Free energy of the spin-½ XY ferromagnet in a field on the Shastry–Sutherland lattice at T = 3

The infinite Shastry–Sutherland lattice has sites A, B, C and D in each cell (x,y). The bonds are A–B, A–B(−1,0), A–C, A–C(0,−1), A–D(−1,−1), B–C, B–D, B–D(0,−1), C–D, C–D(−1,0) and their translates, where a bare letter means cell 0. Each site has Pauli matrices X, Y, Z, and H is the sum of −XᵢXⱼ − YᵢYⱼ over bonds and −3 Zᵢ over sites. Bound f = −T ln tr e^(−H/T) per site.

Bounds are rounded outwards (lower ones down, upper ones up). Gaps and their scale Δ come from the printed numbers, and Δ is rounded up.

Cover the lattice with copies of a tile of N sites. The product of their Gibbs states gives Nf ≤ −T ln tr e^(−H_tile/T) + ⟨cut bonds⟩ (Gibbs–Bogoliubov). For a lower bound, put bonds related by H's symmetries in one class, and divide each coupling in the tile by the share of its class that the tiles keep. H is then the mean of that tiling's symmetric images, and as f is concave in H, Nf is at least the scaled tile's free energy.

The tile 1 = A, 2 = B, 3 = C, 4 = D has these levels, with Sᶻ = ΣZᵢ/2.
Sᶻ = 0: on ↑↑↓↓, ↑↓↑↓, ↑↓↓↑, ↓↑↑↓, ↓↑↓↑, ↓↓↑↑, [0, −2, −2, −2, 0, 0; −2, 0, −2, −2, 0, 0; −2, −2, 0, 0, −2, −2; −2, −2, 0, 0, −2, −2; 0, 0, −2, −2, 0, −2; 0, 0, −2, −2, −2, 0] gives −1 − √33, −2, 0, 2 (×2), −1 + √33
Sᶻ = ±1: on ↑↑↑↓, ↑↑↓↑, ↑↓↑↑, ↓↑↑↑, [0, −2, −2, 0; −2, 0, −2, −2; −2, −2, 0, −2; 0, −2, −2, 0] gives −1 − √17, 0, 2, −1 + √17
Sᶻ = ±2: 0
These are without the field, which adds −6 Sᶻ.
The trace is e^(4) + e^(3.71) + e^(2.25) + e^(2) + e^(4/3) + … ≈ 123.82, and the cut bonds average zero, so f ≤ −3.6141. Scaling 1–2, 1–3, 2–3, 2–4, 3–4 by 2 makes the trace e^(5.415) + e^(4.50) + e^(4) + e^(2) + e^(1.42) + … ≈ 389.1, so f ≥ −4.4729.

These are the bounds from the most compact tiles found, with times that leave out that search.
N | bonds kept | f ≥ | f ≤ | time
4 | 5 of 10 | −4.4729 | −3.6141 | 0.02 s
8 | 12 of 20 | −4.2702 | −3.6574 | 0.04 s
12 | 20 of 30 | −4.1682 | −3.6935 | 2 s

Now order the sites by y, then x, then letter. Give each a shield, a few earlier sites, and let h be its bonds to earlier sites plus its field. By strong subadditivity, f is at least the mean over sites of ⟨h⟩ − T[S(site and shield) − S(shield)]. Each term alone is at least −T ln λmax(R), where R is e^(−h/T) traced over the site.
A has the earlier neighbours B(−1,0), C(0,−1), D(−1,−1), and R has eigenvalues 3.273 (×2), 3.440 (×2), 3.693, 4.217, 5.059, 5.248. Its shield then grows by D(−1,0).
B has the earlier neighbours A, D(0,−1), and R has eigenvalues 3.086, 3.475, 3.817, 4.206. Its shield then grows by D(−1,0), C(1,−1).
C has the earlier neighbours B, A, D(−1,0), and R has eigenvalues 3.273 (×2), 3.440 (×2), 3.693, 4.217, 5.059, 5.248. Its shield then grows by D(1,−1).
D has the earlier neighbours C, B, and R has eigenvalues 3.086, 3.475, 3.817, 4.206. Its shield then grows by D(1,−1), D(−1,0).
So −(3/4) ln(5.248 × 4.206 × 5.248 × 4.206) gives f ≥ −4.65. The Markov entropy decomposition instead minimizes that mean over density matrices that agree wherever their images under H's symmetries overlap, with shields grown to k sites. Its gap to the best tiling's f ≤ −3.6935 is given relative to Δ = 1.89, the most that the best lower bound lets f lie below −T ln 2.
k | unknown averages | f ≥ | gap/Δ | time
2 | 47 | −4.0732 | 20% | 0.4 s
3 | 94 | −4.0275 | 18% | 0.4 s
4 | 440 | −3.9600 | 14% | 1 s

These are some uncertified averages in the density matrices that attain those bounds, with a dash where none of them holds the sites.
average | k = 2 | k = 3 | k = 4
⟨XX⟩ on A, B | 0.327 | 0.309 | 0.289
⟨XX⟩ on A, D(−1,−1) | 0.326 | 0.307 | 0.291
⟨Z⟩ on A | 0.516 | 0.526 | 0.541
⟨XX⟩ on B(−1,0), C(0,−1) | 0.404 | 0.397 | 0.231
⟨XX⟩ on B, D(−1,0) | 0.354 | 0.235 | 0.194
⟨XX⟩ on A, D(0,−1) | 0.406 | 0.352 | 0.249
⟨XX⟩ on D(0,−1), D(−1,0) | – | 0.239 | 0.174
⟨XX⟩ on C, D(1,−1) | – | 0.318 | 0.185
⟨XX⟩ on B, D(1,−1) | – | 0.318 | 0.292

With translations as the only lattice symmetry, k = 3 gives −4.0347. For comparison, the high-temperature series −T ln 2 − 7T⁻¹ − 2T⁻² + 31T⁻³ is no bound. It is set beside the bounds on f here.
T | k = 3 ≥ | tiles ≤ | series
12 | −8.939 | −8.826 | −8.897
6 | −5.332 | −5.122 | −5.238
3 | −4.028 | −3.693 | −3.487
3/2 | −3.735 | −3.268 | 2.590
3/4 | −3.738 | −3.149 | 60.073